Casimir bounds for Cr₁₆ as a Möbius ladder with 8 rungs

All 16 sites are Cr³⁺ (s = 3/2). H = Σ J Sᵢ·Sⱼ over 24 bonds (model values, cm⁻¹):
J = 16 on 1–9, 2–10, 3–11, 4–12, 5–13, 6–14, 7–15, 8–16
J = 6 on 1–2, 1–16, 2–3, 3–4, 4–5, 5–6, 6–7, 7–8, 8–9, 9–10, 10–11, 11–12, 12–13, 13–14, 14–15, 15–16
Bound E₀, the lowest of its 4.3×10⁹ energies, by splitting H into solvable pieces.

Bounds are rounded outwards (lower ones down, upper ones up). Gaps, the slack and its shares come from the printed numbers.

If H is a sum of pieces, E₀ is at least the sum of their lowest eigenvalues. S(A) sums the spins on the sites A, so S(A)² = Σ s(s+1) + 2Σ Sᵢ·Sⱼ. Two such spins of sizes a and b, coupled to c (written a ⊗ b → c), have S(A)·S(B) = [c(c+1) − a(a+1) − b(b+1)]/2. Images are under the 32 symmetries generated by (2 16)(3 15)(4 14)(5 13)(6 12)(7 11)(8 10) and (1 2 3 4 5 6 7 8 9 10 11 12 13 14 15 16).

Minimizing each bond, E₀ ≥ −16×6×(3/2)×(3/2 + 1) − 8×16×(3/2)×(3/2 + 1) = −840. That would need S₁·S(2,9,16) = −3×3.75 = −11.25, below its minimum −8.25.

A star is a site with some of its neighbours. A linear program shares the couplings among stars:
  3 S₁·S(2,9) ≥ −3×(3/2)×(3 + 1) = −18 [32 images]
  4 S₁·S₉ ≥ −4×(3/2)×(3/2 + 1) = −15; likewise S₂·S₁₀, S₃·S₁₁, S₄·S₁₂, S₅·S₁₃, S₆·S₁₄, S₇·S₁₅ and S₈·S₁₆
Pairs in several pieces get their full J: 2×3 = 6 on 1–2; 4 + 4×3 = 16 on 1–9 (and pairs equivalent by symmetry). So E₀ ≥ −32×18 − 8×15 = −696. Bicliques such as S(1,8)·S(9,16) gain nothing.

Any state's mean energy bounds E₀ from above. A collinear state with 2, 4, 6, 8, 9, 11, 13, 15 down frustrates 1–16, 8–9 and gives −8×36 − 14×13.5 + 2×13.5 = −450. In a coupled state Sᵢ acts as gᵢS(A) (projection theorem), with g = 1 at first. Joining A to B adds the energy K times the product S(A)·S(B), where K = Σ J gᵢgⱼ over the bonds between them:
  Align S(1,8) to 3: g = 1/2.
  Align S(3,10) to 3: g = 1/2.
  Align S(6,15) to 3: g = 1/2.
  S(6,15) with S₇, 3 ⊗ 3/2 → 3/2: product (3.75 − 12 − 3.75)/2 = −6, K = 6×(1/2) + 16×(1/2) = 11, energy −66; g scales by (12 − 6)/3.75 = 8/5 and −3/5.
  S₂ with S(3,10), 3/2 ⊗ 3 → 3/2: product (3.75 − 3.75 − 12)/2 = −6, K = 6×(1/2) + 16×(1/2) = 11, energy −66; g scales by (3.75 − 6)/3.75 = −3/5 and 8/5.
  S(2,3,10) with S₁₂, 3/2 ⊗ 3/2 → 3: product (12 − 3.75 − 3.75)/2 = 2.25, K = 0, energy 0; g scales by 1/2 and 1/2.
  S(2,3,10,12) with S₁₁, 3 ⊗ 3/2 → 3/2: product (3.75 − 12 − 3.75)/2 = −6, K = 16×(2/5) + 6×(2/5) + 6×(1/2) = 11.8, energy −70.8; g scales by (12 − 6)/3.75 = 8/5 and −3/5.
  S(2,3,10,11,12) with S₅, 3/2 ⊗ 3/2 → 3: product (12 − 3.75 − 3.75)/2 = 2.25, K = 0, energy 0; g scales by 1/2 and 1/2.
  S(1,8) with S₉, 3 ⊗ 3/2 → 3/2: product (3.75 − 12 − 3.75)/2 = −6, K = 16×(1/2) + 6×(1/2) = 11, energy −66; g scales by (12 − 6)/3.75 = 8/5 and −3/5.
  S(6,7,15) with S₁₃, 3/2 ⊗ 3/2 → 3: product (12 − 3.75 − 3.75)/2 = 2.25, K = 0, energy 0; g scales by 1/2 and 1/2.
  S(6,7,13,15) with S₁₄, 3 ⊗ 3/2 → 3/2: product (3.75 − 12 − 3.75)/2 = −6, K = 16×(2/5) + 6×(1/2) + 6×(2/5) = 11.8, energy −70.8; g scales by (12 − 6)/3.75 = 8/5 and −3/5.
  S₄ with S(6,7,13,14,15), 3/2 ⊗ 3/2 → 3: product (12 − 3.75 − 3.75)/2 = 2.25, K = 0, energy 0; g scales by 1/2 and 1/2.
  S(2,3,5,10,11,12) with S(4,6,7,13,14,15), 3 ⊗ 3 → 0: product (0 − 12 − 12)/2 = −12, K = 2×6×(8/25)×(1/2) + 6×(1/2)×(1/2) + 2×16×(2/5)×(1/2) + 6×(2/5)×(2/5) = 10.78, energy −129.36.
  S(1,8,9) with S₁₆, 3/2 ⊗ 3/2 → 0: product (0 − 3.75 − 3.75)/2 = −3.75, K = 6×(4/5) + 16×(4/5) = 17.6, energy −66.
So E₀ ≤ −4×66 − 2×70.8 − 129.36 = −534.96, with S = 0.

method | certified E₀ | relative gap to −609.27
24 bonds | ≥ −840.00 | 38%
+ 64 stars | ≥ −696.00 | 14%
+ 8 bicliques | ≥ −696.00 | 14%
+ mixtures of S(A)², S(B)², S(A)·S(B) on pairs, ≤ 6 connected sites, stars or bicliques (<0.1 s) | ≥ −693.03 | 14%
SDP, ⟨O†O⟩ ≥ 0 for O linear in the spins (8 moments, <0.1 s) | ≥ −812.60 | 33%
SDP, O quadratic (284 moments, 0.5 s) | ≥ −615.70 | 1.1%
collinear | ≤ −450.00 | 26%
coupled | ≤ −534.96 | 12%
matrix-product state (80 multiplets kept, S = 0, 2 s) | ≤ −609.27 | 0

Uncertified ⟨Sᵢ·Sⱼ⟩, averaged over images, in the matrix-product state (coupled state in brackets): −2.06 (−1.97) on 1–2, −3.21 (−2.70) on 1–9. The last split's slack, −609.27 + 696 = 86.73, divides among its pieces by how far their means in that state (from unrounded correlations) exceed their minima:
piece | mean | minimum | share with images
3 S₁·S(2,9) | −15.83 | −18 | 80%
4 S₁·S₉ | −12.85 | −15 | 20%